How many s, p and d electrons does Er⁶⁰⁺ have?

Er⁶⁰⁺ (oxygen-like erbium) has 8 electrons and a fixed nucleus, with H = Σᵢ(−½∇ᵢ² − 68/rᵢ) + W (continuum, nonrelativistic, atomic units), where W sums 1/rᵢⱼ over 28 pairs. Let n count the electrons with orbital angular momentum l. Bound ⟨n⟩ in an exact ground state, of energy E.

Bounds are rounded outwards (lower ones down, upper ones up). The gap and percentages come from the printed numbers.

The Hartree–Fock determinant 1s² 2s² 2p⁴ ³P gives E ≤ −7714.7. So for any number t, a lower bound L on H + tn gives, in the ground state, t⟨n⟩ ≥ L − E ≥ L + 7714.7. Smearing the 8 electrons to Gaussians of width s lowers their repulsion, and their difference from a screening charge (charges q shaped like exp(−r²/a²)) has a positive Coulomb energy. Dropping that square gives Onsager's inequality W ≥ Σᵢu(rᵢ) − D, with u(r) = maxₛ[Σq erf(r/√(a² + s²))/r − 1/(√(2π)s)] and D = ΣΣqq′/√(π(a² + a′²)). That leaves independent electrons, whose lowest levels we add up. At t = 0, (q, a) = (1.44, 0.021), (2.92, 0.053), (3.62, 0.099) gives D ≤ 403.95 (the unrounded sum of self-energies near 39.4, 64.2, 52.8 and cross terms near 83.2, 58.1, 106). At a few radii, with one term for each Gaussian and the smeared electron's self-energy last, adding the terms as rounded:

r | best s | u(r) | screened charge 68 − ru
0.01 | 0.016 | 59 + 59 + 41 − 25 = 134 | 66.7
0.02 | 0.018 | 50 + 56 + 40 − 22 = 124 | 65.5
0.05 | 0.030 | 27.3 + 44.1 + 36.6 − 13.3 = 94.7 | 63.3
0.1 | 0.051 | 14.3 + 27.6 + 28.8 − 7.8 = 62.9 | 61.7
0.2 | 0.10 | 7.2 + 14.4 + 17.3 − 4.0 = 34.9 | 61.0

Lower bounds on the filled levels of −½∇² − 68/r + u are 1s² −2190.37, 2s² −506.12, 2p⁴ −497.81, so E ≥ −7384.22 − 403.95 ≥ −7788.2. That gap, 73.5 or 0.95% of the upper bound's size, gets divided by t, so t can't be small, while a large t distorts the atom.

The term tn shifts every level of one l by t, so t > 0 bounds the count from below and t < 0 from above. Each time the screening is refitted and the levels are refilled. An l that the determinant leaves empty is only lowered. The table has the best t of a round series, and, if that gives information, a smaller and a larger one.

l | t | L | count
s | 1000 | −5771.0 | ≥ 1.94
s | 2000 | −3788.0 | ≥ 1.96
s | 5000 | −3783.1 | ≥ 0.78
s | −150 | −8388.2 | ≤ 4.49
s | −300 | −9019.4 | ≤ 4.35
s | −700 | −12032.9 | ≤ 6.17
p | 150 | −7188.2 | ≥ 3.51
p | 300 | −6624.9 | ≥ 3.63
p | 700 | −6624.9 | ≥ 1.55
p | −1000 | −13771.0 | ≤ 6.06
p | −2000 | −19788.0 | ≤ 6.04
p | −5000 | −43783.1 | ≤ 7.22
d | −150 | −7788.2 | ≤ 0.49
d | −300 | −7813.7 | ≤ 0.33
d | −700 | −10201.6 | ≤ 3.56

With the s levels lowered by 300, (q, a) = (1.74, 0.023), (3.35, 0.068), (2.85, 0.18) gives D ≤ 314.81 and, per electron, the lower bounds 1s² −2508.25, 2s² −815.20, 3s² −520.29, 2p² −508.55, so H + tn ≥ −8704.58 − 314.81 ≥ −9019.4. Compared with t = 0, the filling has 2 more in 3s, with 2 fewer in 2p. Hence the s count is ≤ (−9019.4 + 7714.7)/(−300) ≤ 4.35.

With the p levels raised by 300, (q, a) = (1.6, 0.023), (2.07, 0.069), (4.27, 0.18) gives D ≤ 255.20 and, per electron, the lower bounds 1s² −2223.76, 2s² −521.94, 3s² −222.28, 3d² −216.85, so H + tn ≥ −6369.66 − 255.20 ≥ −6624.9. Compared with t = 0, the filling has 2 more in 3s and 2 more in 3d, with 4 fewer in 2p. Hence the p count is ≥ (−6624.9 + 7714.7)/300 ≥ 3.63.

With the d levels lowered by 300, (q, a) = (1.65, 0.024), (2.03, 0.075), (4.26, 0.16) gives D ≤ 264.67 and, per electron, the lower bounds 1s² −2222.74, 2s² −520.29, 3d⁴ −515.72, so H + tn ≥ −7548.94 − 264.67 ≥ −7813.7. Compared with t = 0, the filling has 4 more in 3d, with 4 fewer in 2p. Hence the d count is ≤ (−7813.7 + 7714.7)/(−300) ≤ 0.33.

Taking the best rows, and that each count lies between 0 and 8:

l | determinant | certified
s | 2 + 2 | 1.96 to 4.35
p | 4 | 3.63 to 6.04
d | 0 | 0.00 to 0.33

The lower bounds account for 5.59 of the 8 electrons, or 70%. The table shows a positive mean count for s and p, and leaves that open for d.